A lower bound from overlapping impurity models for a ring of 12 sites in the Hubbard model

The 12 sites have one orbital each, and the 12 bonds are 1–2–…–12 and 1–12. The Hamiltonian is H = −t Σ hᵢⱼ + U Σ nᵢ↑nᵢ↓, where hᵢⱼ = Σσ (c†ᵢσ cⱼσ + h.c.) hops along a bond. Here t = 1 and U = 6, so energies are in units of t.

We bound E₀, the lowest energy of this finite lattice model with 12 electrons, by writing H as small impurity models plus free electrons.

Bounds are rounded outwards (lower ones down, upper ones up). Gaps and their percentages come from the printed numbers.

The one-electron levels are ±2, ±1.732 (twice), ±1 (twice) and 0 (twice), so 12 free electrons leave an open shell, with two in the two orbitals at 0. The best determinant found, which breaks spin symmetry with |n↑ − n↓| up to 0.89, gives −3.889 and a Lanczos vector of spin 0 over 853,776 determinants gives E₀ ≤ −5.080. The difference, 1.191, serves as the correlation energy.

Let P be the spin-summed density matrix of free electrons at a temperature τ. For τ = 2, the best of seven tried for single sites, the chemical potential is 0.00 and the occupations, each rounded from its full value, are 1.46, 1.41 (×2), 1.24 (×2), 1.00 (×2), 0.76 (×2), 0.59 (×2) and 0.54. In P, site i is tied to just one other orbital, its bath fᵢ ∝ Σ Pᵢⱼcⱼ over j ≠ i. Since 6n↑n↓ = 3(n − 1)² + 3(n − 1), we take from H, for each site, the two-orbital piece 3(nᵢ − 1)² − vΣσ(c†ᵢσfᵢσ + h.c.), with fᵢ normalized. What remains has no interaction, and the lowest energies of all the parts add up to a lower bound, although the fᵢ overlap. A piece's lowest energy is 1.5 − √(2.25 + 4v²). Below, fᵢ is row i of 100P, rounded and without its smallest entries, for the first of the equivalent sites; v is tuned; and the slack is the piece's mean in the symmetry-averaged trial state less its bound.

sites | fᵢ ∝ | v | energy ≥ | slack
1, 2, 3, 4, 5, 6, 7, 8, 9, 10, 11, 12 | 24c₂ + 24c₁₂ | 0.71 | −0.5656 | 0.139

The 12 pieces add up to at least −6.7872. H's one-body matrix less theirs has eigenvalues e = ±0.0082, ±0.0071 (twice), ±0.0041 (twice) and 0 (twice), and the remainder is Σ e(n − 1) over those orbitals. With 12 electrons Σ e(n − 1) is at least −0.062, so E₀ ≥ −0.062 − 6.7872 = −6.8492. The 12 pieces' slacks add up to 1.668, which is 94% of the 1.7692 between this and the upper bound.

With P unrounded, τ sets how far the baths reach. A piece can also be a bond with its baths (orthogonalized to it and each other), any one-body terms and tuned shares of U. Each bound is found and verified in about 0.03 s for sites and 0.07 s for bonds, and gaps are shares of the correlation energy.

τ | neighbours' share of Σ Pᵢⱼ², i ≠ j | E₀ ≥ from 12 sites | gap | E₀ ≥ from 12 bonds | gap
0.1 | 93% | −8.000 | 245% | −7.141 | 173%
0.2 | 93% | −7.966 | 242% | −7.103 | 170%
0.3 | 94% | −7.829 | 231% | −6.946 | 157%
0.5 | 97% | −7.452 | 199% | −6.458 | 116%
0.7 | 99% | −7.179 | 176% | −6.039 | 81%
1 | 99.6% | −6.970 | 159% | −5.656 | 48%
2 | >99.9% | −6.796 | 144% | −5.662 | 49%

At τ = 1, the 12 connected triples with their baths (up to six orbitals, 1.5 s) give E₀ ≥ −5.260, a gap of 15%. Without baths, the bounds and gaps are −14.929 (827%) for sites, −11.023 (499%) for bonds, −6.423 (113%) for triples and −5.796 (60%) for connected sets of four. At best, −5.260 ≤ E₀ ≤ −5.080. At other U, the best of those temperatures give:

U | best determinant | E₀ ≤ | τ | E₀ ≥ from sites | gap | τ | E₀ ≥ from bonds | gap
0.5 | −13.477 | −13.529 | 0.1 | −14.041 | 985% | 0.7 | −13.854 | 625%
1 | −12.047 | −12.249 | 0.1 | −13.153 | 448% | 0.7 | −12.780 | 263%
2 | −9.337 | −10.041 | 0.3 | −11.410 | 194% | 0.7 | −10.661 | 88%
4 | −5.629 | −6.920 | 1 | −8.740 | 141% | 1 | −7.472 | 43%
8 | −2.953 | −3.962 | 2 | −5.521 | 155% | 2 | −4.356 | 39%